Contact wells on a network of wires

(a) A network has the vertices A, B, wires of lengths AB = 1, and one infinite lead at A. A continuous ψ on it has the energy ∫ψ′² − Σgᵢψ(i)², with g = (1, 1/2) at the vertices. Enclose the lowest energy E₀.
(b) As in (a), with g = (1, 3/2).
(c) As in (a), with g = (1, 2).

Bounds are rounded outwards (lower ones down, upper ones up). Gaps and percentages come from the rounded numbers as printed.

(a) At fixed values v on the wells, the least ∫(ψ′² + κ²ψ²) is κv·Mv. A stretch of length L adds coth κL to M's diagonal at both ends and −1/sinh κL between them, and a half-line adds 1. So E₀ ≥ −κ² exactly when κM − diag g ≥ 0, and as no off-diagonal entry is positive it is enough that κ(Mv)ᵢ ≥ gᵢvᵢ for one positive v. Rational e^κ makes M rational.

κ = ln 3 gives (coth, 1/sinh) = (5/4, 3/4) for L = 1. With v = (1, 1),
  (3/2) ln 3 ≥ 1, as (Mv)₁ = 9/4 − 3/4 = 3/2
  (1/2) ln 3 ≥ 1/2, as (Mv)₂ = −3/4 + 5/4 = 1/2
so E₀ ≥ −ln²3 > −1.2070.

κ = ln(5/2) gives (coth, 1/sinh) = (29/21, 20/21) for L = 1. With v = (3, 4),
  (10/3) ln(5/2) ≥ 3, as (Mv)₁ = 50/7 − 80/21 = 10/3
  (8/3) ln(5/2) ≥ 2, as (Mv)₂ = −20/7 + 116/21 = 8/3
so E₀ ≥ −ln²(5/2) > −0.8396.

κ = ln(7/3) gives (coth, 1/sinh) = (29/20, 21/20) for L = 1. Then v = (3, 4) has Mv = (63/20, 53/20), and κv·Mv = (189/20 + 53/5) ln(7/3) < 9 + 8 = Σgv². So E₀ ≤ −ln²(7/3) < −0.7179.

So −0.8396 ≤ E₀ ≤ −0.7179, a gap of 17% of |E₀|. Numerically (uncertified) E₀ ≈ −0.72411. On the same scale the lower bounds −1.2070 and −0.8396 miss it by 67% and 16%, and the upper by 0.86%.

(b) κ = ln 8 gives (coth, 1/sinh) = (65/63, 16/63) for L = 1. With v = (1, 1),
  (16/9) ln 8 ≥ 1, as (Mv)₁ = 128/63 − 16/63 = 16/9
  (7/9) ln 8 ≥ 3/2, as (Mv)₂ = −16/63 + 65/63 = 7/9
so E₀ ≥ −ln²8 > −4.33.

κ = ln 5 gives (coth, 1/sinh) = (13/12, 5/12) for L = 1. With v = (1, 3),
  (5/6) ln 5 ≥ 1, as (Mv)₁ = 25/12 − 5/4 = 5/6
  (17/6) ln 5 ≥ 9/2, as (Mv)₂ = −5/12 + 13/4 = 17/6
so E₀ ≥ −ln²5 > −2.60.

κ = ln(9/2) gives (coth, 1/sinh) = (85/77, 36/77) for L = 1. Then v = (1, 2) has Mv = (90/77, 134/77), and κv·Mv = (90/77 + 268/77) ln(9/2) < 1 + 6 = Σgv². So E₀ ≤ −ln²(9/2) < −2.26.

So −2.60 ≤ E₀ ≤ −2.26, a gap of 14% of |E₀|. Numerically (uncertified) E₀ ≈ −2.444. On the same scale the lower bounds −4.33 and −2.60 miss it by 77% and 6.4%, and the upper by 7.5%.

(c) κ = ln 12 gives (coth, 1/sinh) = (145/143, 24/143) for L = 1. With v = (1, 1),
  (24/13) ln 12 ≥ 1, as (Mv)₁ = 288/143 − 24/143 = 24/13
  (11/13) ln 12 ≥ 2, as (Mv)₂ = −24/143 + 145/143 = 11/13
so E₀ ≥ −ln²12 > −6.18.

κ = ln 8 gives (coth, 1/sinh) = (65/63, 16/63) for L = 1. With v = (1, 4),
  (64/63) ln 8 ≥ 1, as (Mv)₁ = 128/63 − 64/63 = 64/63
  (244/63) ln 8 ≥ 8, as (Mv)₂ = −16/63 + 260/63 = 244/63
so E₀ ≥ −ln²8 > −4.33.

κ = ln 7 gives (coth, 1/sinh) = (25/24, 7/24) for L = 1. Then v = (1, 3) has Mv = (7/6, 17/6), and κv·Mv = (7/6 + 17/2) ln 7 < 1 + 18 = Σgv². So E₀ ≤ −ln²7 < −3.78.

So −4.33 ≤ E₀ ≤ −3.78, a gap of 13% of |E₀|. Numerically (uncertified) E₀ ≈ −4.093. On the same scale the lower bounds −6.18 and −4.33 miss it by 51% and 5.8%, and the upper by 7.6%.